When does the tail 1/r⁸ + 1/r¹² outside a hard core first bind in two dimensions, |m| = 1? Pointwise and averaged bounds

Take H = −∇² − g v(r) (ħ = 1, mass ½) in the continuum in two dimensions, with v(r) = 1/r⁸ + 1/r¹² outside a hard core at r = 1, where the wavefunction vanishes. Bound states with |m| = 1 appear at g = g₁, g₂, …. Write the radial function at zero energy as f/r, and bound g₁ by iterating from f₀ = 1 − 1/r. Compare the start 1 − 1/r², and the case of |m| = 2.

Bounds are rounded outwards (lower ones down, upper ones up), and Temple's parameter ρ is rounded down. Errors and gaps come from the printed numbers.

Let h = Gf be the bounded solution of −h″ + h′/r = v f with h(1) = 0. G has a positive kernel and eigenvalues 1/gⱼ, so g₁ lies between the extremes of f/Gf for any positive f (Collatz–Wielandt). Put fₙ₊₁ = Gfₙ.

v f₀ = 1/r⁸ − 1/r⁹ + 1/r¹² − 1/r¹³
f₁ = 4541/720720 − 1/(48r⁶) + 1/(63r⁷) − 1/(120r¹⁰) + 1/(143r¹¹)
f₀/f₁ has an interior minimum just above 47 at r ≈ 1.07, and has its maximum 1/(4541/720720) = 720720/4541 ≈ 158.71 at r = ∞. Then f₂, f₃ and f₄ are found in the same way, but not written out.

G is symmetric, so aᵢ₊ⱼ = ∫₁^∞ v fᵢ fⱼ dr/r depends only on i + j, and each aₖ/aₖ₊₁ is a Rayleigh quotient above g₁.
a₀ = 1/8 − 2/9 + 1/10 + 1/12 − 2/13 + 1/14 = 121/32760 ≈ 0.003693529
a₁ ≈ 0.0000659194470, a₀/a₁ ≈ 56.03094
a₂ ≈ 1.20545157×10⁻⁶, a₁/a₂ ≈ 54.68444
a₃ ≈ 2.21451083×10⁻⁸, a₂/a₃ ≈ 54.43421
a₄ ≈ 4.07222914×10⁻¹⁰, a₃/a₄ ≈ 54.38080

Temple's inequality needs a number ρ ≤ g₂. Here Tr G = ∫₁^∞ r v (1 − 1/r²) dr/2 = 7/240 ≈ 0.029167, so g₁ ≤ a₁/a₂ ≤ 54.69 gives g₂ ≥ 1/(7/240 − 1/54.69) ≥ 91.8. With ρ = 91.8, g₁ ≥ (ρaₖ₊₁ − aₖ)/(ρaₖ₊₂ − aₖ₊₁) if the numerator is positive, and k = 0 gives about 0.00235788/0.0000447410. The row for fₙ gives the extremes of fₙ₋₁/fₙ, and then Temple's lower and Rayleigh's upper bound from the unrounded moments up to a₂ₙ, each pair with its relative gap.

iterate | least ratio | greatest | gap/g₁ | Temple | Rayleigh | gap/g₁
f₁ | 47.0 | 159 | 206% | 52.7 | 54.69 | 3.7%
f₂ | 51.9 | 59.4 | 14% | 54.303 | 54.381 | 0.14%
f₃ | 53.67 | 55.23 | 2.9% | 54.3620 | 54.36603 | 0.0074%
f₄ | 54.19 | 54.55 | 0.66% | 54.36502 | 54.365240 | 0.00040%

A validated node count gives 54.3651940 < g₁ < 54.3651942, and g₂ ≈ 233.0. Measured from the middle of that interval, the last step divided the least ratio's error by 4.0 and Rayleigh's by 18. Knowing g₂ ≥ 233 would raise Temple's bound at f₂ to 54.36453, and cut its error from 0.11% to 0.0012%.

Starting instead from f₀ = 1 − 1/r²:
v f₀ = 1/r⁸ − 1/r¹⁰ + 1/r¹² − 1/r¹⁴
f₁ = 3/280 − 1/(48r⁶) + 1/(80r⁸) − 1/(120r¹⁰) + 1/(168r¹²)
f₀/f₁ has an interior minimum just above 50 at r ≈ 1.1, and has its maximum 1/(3/280) = 280/3 ≈ 93.333 at r = ∞.
v f₁ = 3/(280r⁸) + 3/(280r¹²) − 1/(48r¹⁴) + 1/(80r¹⁶) − 7/(240r¹⁸) + 31/(1680r²⁰) − 1/(120r²²) + 1/(168r²⁴)
f₂ = 2483/13305600 − 1/(4480r⁶) − 1/(11200r¹⁰) + 1/(8064r¹²) − 1/(17920r¹⁴) + 7/(69120r¹⁶) − 31/(604800r¹⁸) + 1/(52800r²⁰) − 1/(88704r²²)
f₁/f₂ has an interior minimum just above 52.9 at r ≈ 1.02, and has its maximum (3/280)/(2483/13305600) = 142560/2483 ≈ 57.414 at r = ∞.
a₀ = 1/8 − 1/5 + 1/6 − 1/7 + 1/16 = 19/1680 ≈ 0.01130952
a₁ = 62221/302702400 ≈ 0.0002055517, a₀/a₁ = 3423420/62221 ≈ 55.02033
a₂ ≈ 3.772187×10⁻⁶, a₁/a₂ = 507723360/9317497 ≈ 54.49139
So a₁/a₂ gives g₁ ≤ 54.50, an error of 0.25% instead of 0.60%, and f₁/f₂ lies between 52.9 and 57.5, a gap of 8.5% instead of 14%.

For |m| = 2, the radial function is f/r², −h″ + 3h′/r = v f with h(1) = 0, and aᵢ₊ⱼ = ∫₁^∞ v fᵢ fⱼ dr/r³. From f₀ = 1 − 1/r:
v f₀ = 1/r⁸ − 1/r⁹ + 1/r¹² − 1/r¹³
f₁ = 1/210 − 1/(60r⁶) + 1/(77r⁷) − 1/(140r¹⁰) + 1/(165r¹¹)
f₀/f₁ has an interior minimum just above 65.4 at r ≈ 1.1, and has its maximum 1/(1/210) = 210 at r = ∞. Then f₂ is found in the same way, but not written out.
a₀ = 1/10 − 2/11 + 1/12 + 1/14 − 2/15 + 1/16 = 13/6160 ≈ 0.002110390
a₁ = 11881/408408000 ≈ 0.00002909101, a₀/a₁ = 861900/11881 ≈ 72.54440
a₂ ≈ 4.0627897×10⁻⁷, a₁/a₂ ≈ 71.60353
a₃ ≈ 5.6894078×10⁻⁹, a₂/a₃ ≈ 71.40971
a₄ ≈ 7.9723796×10⁻¹¹, a₃/a₄ ≈ 71.36399
Tr G = 1/42 ≈ 0.023810 and g₁ ≤ a₁/a₂ ≤ 71.61 allow ρ = 101. Temple's quotient at f₂ is about (1.68351×10⁻⁷)/(2.36270×10⁻⁹), so the moments give 71.253 ≤ g₁ ≤ 71.364, while f₁/f₂ lies between 69.2 and 78.2. These gaps are 0.16% and 13% of the node count's g₁ ≈ 71.35.